Two strictly correlated electrons in a Gaussian dot with a super-Gaussian core

In the continuous plane, two electrons have a density ρ that is the sum of a part ∝ exp(−r³), holding 0.5, and a part ∝ exp(−r²/4), holding 1.5. Pairs at distance d repel with w = 1/d − 1/√(d² + 4). V is the least mean repulsion of any plan, a joint distribution of the two positions with density ρ.

Bounds on the repulsion are rounded outwards (lower ones down, upper ones up). Gaps come from the printed numbers.

The distance is at most r₁ + r₂, with equality on opposite sides of the centre. Its mean is therefore at most ∫rρ ≈ 0.5·0.73849 + 1.5·1.7725 ≈ 3.0280, and as w is falling and convex, V ≥ w(∫rρ) ≥ 0.0546. Convexity also makes it best to match small radii with large ones, since swapping partners brings two distances closer together whenever one pair has both larger radii. With N(r) the mean number within r, the optimal plan has N(r₁) = t and N(r₂) = 2 − t, for t uniform in (0, 1). The two radii meet at r = 1.31.

To bound its energy, cut t into K equal slices. Since w is convex, a pair's mean repulsion in a slice is at least w at its mean distance (Jensen), and at most the chord of w there, drawn across all distances that the positions' ranges allow (w at the least, if they are unbounded). For K = 5, with the chords from unrounded radii:
t | inner radius | outer radius | mean distance | repulsion ≥ | ≤
0 to 0.2 | 0 to 0.472 | 2.84 to ∞ | 0.3123 + 3.433 | 0.0314 | 0.0643
0.2 to 0.4 | 0.472 to 0.689 | 2.30 to 2.84 | 0.5849 + 2.548 | 0.0501 | 0.0533
0.4 to 0.6 | 0.689 to 0.883 | 1.91 to 2.30 | 0.7864 + 2.100 | 0.0616 | 0.0642
0.6 to 0.8 | 0.883 to 1.08 | 1.59 to 1.91 | 0.981 + 1.75 | 0.0707 | 0.0734
0.8 to 1 | 1.08 to 1.31 | 1.31 to 1.59 | 1.195 + 1.449 | 0.0765 | 0.0793

Averaging over the slices, with the last upper bound standing for V in gap/V:
K | V ≥ | V ≤ | gap/V | time
1 | 0.0546 | 0.3430 | 493% | <0.01 s
2 | 0.0570 | 0.1102 | 91% | <0.01 s
5 | 0.05806 | 0.06690 | 15% | 0.01 s
20 | 0.05843 | 0.05921 | 1.3% | 0.04 s
100 | 0.058480 | 0.058540 | 0.10% | 0.2 s
500 | 0.0584844 | 0.0584902 | 0.0099% | 0.8 s

The dual certificate is the Kantorovich potential u, with u′(r) = w′(r + f), where f is the partner's radius, and u(∞) = 0. Then u(r₁) + u(r₂) − w(d) is greatest on the plan, where it equals 0.1923, so V = ∫ρu − 0.1923. Uncertified values:
r | N(r) | f | w(r + f) | u(r) | u(f)
0.1 | 0.009 | 4.51 | 0.0179 | 0.1916 | 0.0186
0.23 | 0.049 | 3.70 | 0.0277 | 0.1897 | 0.0303
0.41 | 0.152 | 3.025 | 0.0395 | 0.1853 | 0.0466
0.59 | 0.303 | 2.53 | 0.0507 | 0.1789 | 0.0642
0.74 | 0.452 | 2.19 | 0.0594 | 0.1719 | 0.0797
0.88 | 0.597 | 1.919 | 0.0666 | 0.1642 | 0.0946
1 | 0.719 | 1.7165 | 0.0717 | 0.1568 | 0.1072
1.2 | 0.905 | 1.44 | 0.0769 | 0.1432 | 0.1261
1.4 | 1.066 | 1.234 | 0.0773 | 0.1289 | 0.1408
1.7 | 1.270 | 1.01 | 0.0721 | 0.1083 | 0.1561
2.3 | 1.600 | 0.689 | 0.0565 | 0.0744 | 0.1744
3 | 1.842 | 0.418 | 0.0401 | 0.0473 | 0.1851